Two electrons in an elliptic quantum dot

Two electrons in a trap with frequencies 1 and 3 have the relative Hamiltonian H = p² + ¼[x² + 9y²] + λ/r on ℝ², in oscillator units, with λ = 14. E₁ ≤ E₂ ≤ … are its singlet levels that are even in x and even in y.

Bounds, including ρ, are rounded outwards (lower ones down, upper ones up). Gaps come from the printed numbers.

At λ = 0, the levels (i + ½) + 3(j + ½), with i even and j even, begin with 2 at (0, 0), 4 at (2, 0), 6 at (4, 0), 8 at (0, 2), 8 at (6, 0), 10 at (2, 2), 10 at (8, 0), 12 at (4, 2), 12 at (10, 0) and 14 at (0, 4). The tangent 14/r ≥ 21/3.05 − 7r²/3.05³ takes 0.98687 off each squared trap frequency, leaving modes 0.1146 and 2.8307. So E₁ ≥ 8.357 from 6.8852 + 0.5 × 0.1146 + 0.5 × 2.8307 and E₂ ≥ 8.587 from 6.8852 + 2.5 × 0.1146 + 0.5 × 2.8307.

Trial functions are rᵏ cos lθ exp(−0.425r²), with θ the angle from the x axis and |l| ≤ k ≤ D, where the two lowest powers of l = 0 enter only as 1 + λr to keep ⟨H²⟩ finite. H sends rᵏ to (l² − k²)rᵏ⁻² + λrᵏ⁻¹ + (1.7k + 1.7)rᵏ + (1.5275 − 2 cos²θ)rᵏ⁺², and between l = 0, 2 and 4, cos²θ has diagonal 1/2, 1/2, 1/2 and couplings √(1/8) and 1/4.

Levels rise with λ, and if Eₙ₊₁ ≥ ρ, a state with mean η < ρ and variance σ² proves Eₙ ≥ η − σ²/(ρ − η). So start from E₁₀ ≥ 14, and raise λ while the Ritz value of E₉ (D = 28) stays under that.
λ | Ritz values just below η | η − σ²/(ρ − η) | from here on
3.5 | 10.65, 11.46, 12.26, 13.29 | 13.92826 − 0.000379/(14 − 13.92826) | E₉ ≥ 13.922
5 | 10.51, 11.41, 12.08, 13.05 | 13.8351 − 0.00034/(13.922 − 13.8351) | E₈ ≥ 13.831
6.5 | 9.80, 11.27, 12.07, 12.72 | 13.7336 − 0.00016/(13.831 − 13.7336) | E₇ ≥ 13.731
8.5 | 8.96, 10.67, 12.23, 12.88 | 13.6011 − 0.00012/(13.731 − 13.6011) | E₆ ≥ 13.6
10.25 | 7.91, 9.63, 11.35, 12.98 | 13.5395 − (1.5×10⁻⁵)/(13.6 − 13.5395) | E₅ ≥ 13.539
11.5 | 8.35, 10.08, 11.81 | 13.4743 − (8.1×10⁻⁵)/(13.539 − 13.4743) | E₄ ≥ 13.473

At λ = 14, take ρ = 13.473. On the lowest three Ritz vectors, each negative eigenvalue μ of H − ρ against (H − ρ)² gives one of Lehmann's lower bounds ρ + 1/μ, from E₃ down. E₁'s gap is relative to its Coulomb shift 7.20.
D | functions | E₃ | E₂ | E₁ | σ² for E₁ | gap | time
4 | 8 | [9.69, 16.38] | ≤ 13.918 | ≤ 10.020 | 3.6 | – | 10 ms
6 | 15 | [10.04, 15.20] | [7.96, 12.10] | ≤ 9.448 | 1.6 | – | 10 ms
8 | 24 | [10.92, 13.95] | [9.15, 11.37] | ≤ 9.266 | 0.59 | – | 20 ms
12 | 48 | [11.12, 12.87] | [9.32, 10.97] | [9.04, 9.21] | 0.037 | 2.4% | 30 ms
16 | 80 | [12.35, 12.69] | [10.917, 10.932] | [9.20336, 9.20365] | 0.0011 | 0.0040% | 40 ms
24 | 168 | [12.66764, 12.66828] | [10.9301612, 10.9301701] | [9.203602294, 9.203602388] | 4.0×10⁻⁷ | 1.3×10⁻⁶% | 0.11 s
Neither 4 nor 8.587 could have served as Temple's ρ for E₁. E₁'s trial state has weights 0.3199, 0.4458, 0.1748, 0.0473, 0.0100, 0.0018, 0.0003 in l = 0, 2, 4, 6, 8, 10, 12, and under 0.0001 in each other l.